Proving the ground-state spin of a six-site cluster with 11 bonds as a hopping varies

The six sites have one orbital each, and the 11 bonds are 1–2–3–4–5–6, 1–4, 1–6, 2–5, 2–6, 3–5 and 3–6. The Hamiltonian is H = −t Σ hᵢⱼ + U Σ nᵢ↑nᵢ↓, where hᵢⱼ = Σσ (c†ᵢσ cⱼσ + h.c.) hops along a bond. Here t = −1 and U = 8, so energies are in units of |t|.

Let H(λ) be this Hamiltonian with the hopping on 2–3 multiplied by λ. E(S) is the finite model's lowest energy with five electrons and total spin S. Which spin is lowest at each point of 0.2 ≤ λ ≤ 2.4?

Lower bounds are rounded down, intervals where the spin is proved are rounded inwards, and those that contain a crossing outwards. Percentages come from the printed intervals.

Values on a grid prove nothing in between, but each E is a minimum of functions linear in λ, and so is concave. It therefore lies above the chord through any two lower bounds, between their points, and below the straight line ⟨H(λ)⟩ of any one trial state, whose slope is that state's hopping energy on the scaled bonds per unit λ. The lower bounds below come from verified Cholesky factorizations (the numbers of multiplets are 210 for S = 1/2 and 84 for S = 3/2; 0.2 s in all), and the lines from the lowest state at each point, rounded upwards.

λ | E(1/2) ≥ | line above E(1/2) | E(3/2) ≥ | line above E(3/2) | other spins ≥
0.2 | −4.0974 | −4.207 + 0.5484λ | −3.9028 | −3.8535 − 0.2458λ | −3.4495
0.46 | −3.9784 | −4.1326 + 0.3355λ | −3.9733 | −3.8369 − 0.2962λ | −3.5344
0.469 | −3.9755 | −4.1267 + 0.3226λ | −3.9760 | −3.8361 − 0.298λ | −3.5374
0.6 | −3.9508 | −3.9594 + 0.0147λ | −4.0166 | −3.8227 − 0.3231λ | −3.5828
1 | −4.0853 | −3.598 − 0.4871λ | −4.1761 | −3.6649 − 0.511λ | −3.7321
1.55 | −4.4032 | −3.3564 − 0.6752λ | −4.4965 | −3.4709 − 0.6616λ | −3.9656
2 | −4.7759 | −2.4565 − 1.1596λ | −4.8295 | −3.178 − 0.8257λ | −4.1820
2.15 | −4.9548 | −2.3224 − 1.2242λ | −4.9581 | −3.0439 − 0.8902λ | −4.2593
2.4 | −5.2730 | −2.1067 − 1.3192λ | −5.1952 | −2.7766 − 1.0077λ | −4.3938

The lines above E(3/2) from λ = 1 and 1.55 meet at λ ≈ 1.2882, at a height of −4.3232. The nearest rival chord, under E(1/2), is at −4.2519 there and clears both ends too, so S = 3/2 on that whole interval. Between λ = 0.2 and 0.46, the chord under E(3/2) minus the line −4.207 + 0.5484λ above E(1/2) goes from 0.19452 to −0.018564, which gives S = 1/2 from 0.2 up to 0.437. Between λ = 2.15 and 2.4, the chord under E(1/2) minus the line −3.0439 − 0.8902λ above E(3/2) goes from 0.00303 to −0.09262, which gives S = 3/2 from 2.15 up to 2.1579. The points were chosen one at a time, each near the middle of a stretch that was still open, skipping any where the two lowest E(S) nearly tie numerically at both ends. Using every interval's chords and the lines from its two ends, they decide this much:

point added | proved | share of the range left open
0.2 and 2.4 | S = 1/2 on (0.2, 0.37) and (2.3, 2.4) | 88%
1 | S = 1/2 on (0.2, 0.41) and (2.27, 2.4); S = 3/2 on (0.83, 1.26) | 65%
2 | S = 1/2 on (0.2, 0.41) and (2.21, 2.4); S = 3/2 on (0.83, 1.5) and (1.61, 2.12) | 28%
0.6 | S = 1/2 on (0.2, 0.43) and (2.21, 2.4); S = 3/2 on (0.51, 1.5) and (1.61, 2.12) | 13%
1.55 | S = 1/2 on (0.2, 0.43) and (2.21, 2.4); S = 3/2 on (0.51, 2.12) | 7.7%
2.15 | S = 1/2 on (0.2, 0.433) and (2.164, 2.4); S = 3/2 on (0.505, 2.157) | 3.6%
0.46 | S = 1/2 on (0.2, 0.4677) and (2.1634, 2.4); S = 3/2 on (0.4707, 2.1579) | 0.39%
0.469 | S = 1/2 on (0.2, 0.468) and (2.1634, 2.4); S = 3/2 on (0.4685, 2.1579) | 0.27%

The doublet and the quartet cross somewhere in 0.4680 ≤ λ ≤ 0.4685. At λ = 0.469 their lines' slopes are 0.3226 and −0.298, so raising λ favours the quartet. The quartet and the doublet cross somewhere in 2.1579 ≤ λ ≤ 2.1634. At λ = 2.15 their lines' slopes are −0.8902 and −1.2242, so raising λ favours the doublet.